Temple's bound with a proved gap for a 12-site piece of the triangular lattice in the Hubbard model

The sites, with one orbital each, lie on a triangular grid:

 1   2       3   4
   5   6   7   8
     9  10
  11  12

The 20 nearest-neighbour bonds are 1–2, 3–4, 5–6–7–8, 9–10, 11–12, 1–5, 2–5, 2–6, 3–7, 3–8, 4–8, 5–9, 6–9, 6–10, 7–10, 9–11, 9–12 and 10–12. The Hamiltonian is H = −t Σ hᵢⱼ + U Σ nᵢ↑nᵢ↓, where hᵢⱼ = Σσ (c†ᵢσ cⱼσ + h.c.) hops along a bond. Here t = −1 and U = 4, so energies are in units of |t|.

With four electrons and total spin 0, this finite lattice model has 1,716 multiplets, with energies E₀ ≤ E₁ ≤ …. We bound E₀ from both sides, using only products of the Hamiltonian with vectors.

Bounds are rounded outwards: lower ones (including Temple's ρ) down, and upper ones (the mean energies) up. Differences and percentages come from the printed numbers.

Temple's inequality says that a state with mean energy m and variance σ² gives E₀ ≥ m − σ²/(ρ − m), provided that m < ρ ≤ E₁. It follows from ⟨(H − E₀)(H − ρ)⟩ ≥ 0. A Ritz value for E₁ is an upper bound, so it can't serve as ρ. But the repulsion is positive, so no level Eⱼ falls as U grows, and at U = 0 all are known. The one-electron levels are −2.1706, −1.9244, −1.6578, −1.2082, −1, −0.7103, −0.4323, −0.1713, 0.9358, 2.0240, 2.5479 and 3.7673. Listing their occupations from the lowest up, the free singlets begin:

level | occupations | energy
E₀ | 22 | −8.1900
E₁ | 211 | −7.9234
E₂ | 121 | −7.6772
E₃ | 202 | −7.6568
E₄ | 2101 | −7.4738
E₅ | 112 | −7.4106
E₆ | 21001 | −7.2656
E₇ | 1201 | −7.2276
E₈ | 2011 | −7.2072
E₉ | 022 | −7.1644
E₁₀ | 12001 | −7.0194
E₁₁ | 20101 | −6.9990
E₁₂ | 210001 | −6.9759
E₁₃–E₁₄ | 1111 | −6.9610
E₁₅ | 2002 | −6.7576
E₁₆–E₁₇ | 11101 | −6.7528
E₁₈ | 120001 | −6.7297
E₁₉ | 0211 | −6.7148
E₂₀ | 201001 | −6.7093
E₂₁ | 2100001 | −6.6979
E₂₂ | 1021 | −6.6944
E₂₃ | 20011 | −6.5494
E₂₄ | 1102 | −6.5114
E₂₅ | 02101 | −6.5066
E₂₆ | 10201 | −6.4862
E₂₇–E₂₈ | 111001 | −6.4631
E₂₉ | 1200001 | −6.4517
E₃₀ | 0121 | −6.4482
E₃₁ | 21000001 | −6.4369
E₃₂ | 2010001 | −6.4313
E₃₃ | 20002 | −6.3412

The free E₁ gives ρ = −7.924, but at U = 4 the best trial state has m = −7.300395, which is above it. So start from E₃₃ ≥ −6.342 and raise U in steps, with the start and the steps planned from the numerical low spectrum up to the final U. Eⱼ ≥ x means that at most j levels lie below x, so finding i of them in a window under x leaves at most j − i below the window, there and at all larger U. Residuals verify each value to 10⁻⁴ (0.1 s in all, without the planning).

U | known | eigenvalues found below that | conclusion
0.15 | E₃₃ ≥ −6.342 | −6.3558, −6.3702, −6.3813, −6.3858, −6.3867, −6.3985, −6.4275, −6.4538, −6.4554, −6.4959, −6.6302, −6.6333, −6.6377, −6.6475, −6.6610, −6.6989, −6.7040, −6.7060 | E₁₅ ≥ −6.707
0.55 | E₁₅ ≥ −6.707 | −6.7248, −6.7381, −6.7845, −6.8106, −6.8479, −6.9331, −6.9944, −7.0404 | E₇ ≥ −7.041
0.95 | E₇ ≥ −7.041 | −7.0555, −7.0587 | E₅ ≥ −7.059
1.3 | E₅ ≥ −7.059 | −7.0645, −7.1204, −7.1893 | E₂ ≥ −7.190
2.5 | E₂ ≥ −7.190 | −7.2035 | E₁ ≥ −7.204

So ρ = −7.204 is valid at U = 4, whereas such a chain from E₂₆ or E₂₇ is estimated to end near −7.24. The trial states are Lanczos vectors grown from the free ground singlet, which has Σ⟨nᵢ↑nᵢ↓⟩ = 0.0131 + 0.0151 + 2×0.0029 + 0.0021 + 0.0336 + 0.1742 + 0.0748 + 0.0560 + 0.0972 + 0.0107 + 0.0067 = 0.4893, and so m ≈ −8.1900 + 4×0.4893. The tridiagonal matrix begins with −6.23, 0.56, 3.45, 4.52, 4.51 on its diagonal and 2.33, 4.11, 5.89, 5.65 beside it. Lehmann's bound is Temple's for the vector of the same Krylov space that makes it highest. Widths are shares of the 1.07 that m gains in all.

Lanczos steps | m ≥ E₀ | σ² | ρ − m | Temple | width | Lehmann | width
0 | −6.232 | 5.44 | −0.972 | no bound | – | no bound | –
1 | −6.955 | 1.48 | −0.249 | no bound | – | no bound | –
2 | −7.124 | 0.657 | −0.080 | no bound | – | no bound | –
3 | −7.207124 | 0.3235 | 0.003124 | −110.8 | 9682% | −107.2 | 9345%
4 | −7.2479 | 0.167 | 0.0439 | −11.1 | 360% | −9.77 | 236%
6 | −7.283 | 0.0524 | 0.079 | −7.95 | 62% | −7.62 | 31%
8 | −7.2931 | 0.0156 | 0.0891 | −7.47 | 17% | −7.372 | 7.4%
10 | −7.296 | 0.00649 | 0.092 | −7.367 | 6.6% | −7.323 | 2.5%
12 | −7.298 | 0.00407 | 0.094 | −7.342 | 4.1% | −7.311 | 1.2%
15 | −7.2998 | 0.00113 | 0.0958 | −7.312 | 1.1% | −7.3035 | 0.35%
20 | −7.30032 | 0.000163 | 0.09632 | −7.3021 | 0.17% | −7.30081 | 0.046%
25 | −7.300395 | 0.000018 | 0.096395 | −7.30059 | 0.018% | −7.300461 | 0.0062%

Taking E₀ ≈ −7.300395, after eight steps the upper bound is off by 0.0073 and Temple's by 0.17. The inequality allows the admixed states to sit at ρ, 0.0964 above E₀, while their typical excitation energy σ²/(m − E₀) is 0.0156/0.0073 ≈ 2.1. The numerical E₁ ≈ −7.030 in place of ρ would narrow Temple's last bracket by a factor of 2.81. Temple's last bound is −7.30059, and Lehmann's best gives −7.300461 ≤ E₀ ≤ −7.300395. This singlet is nondegenerate, with the next at least 0.096395 higher.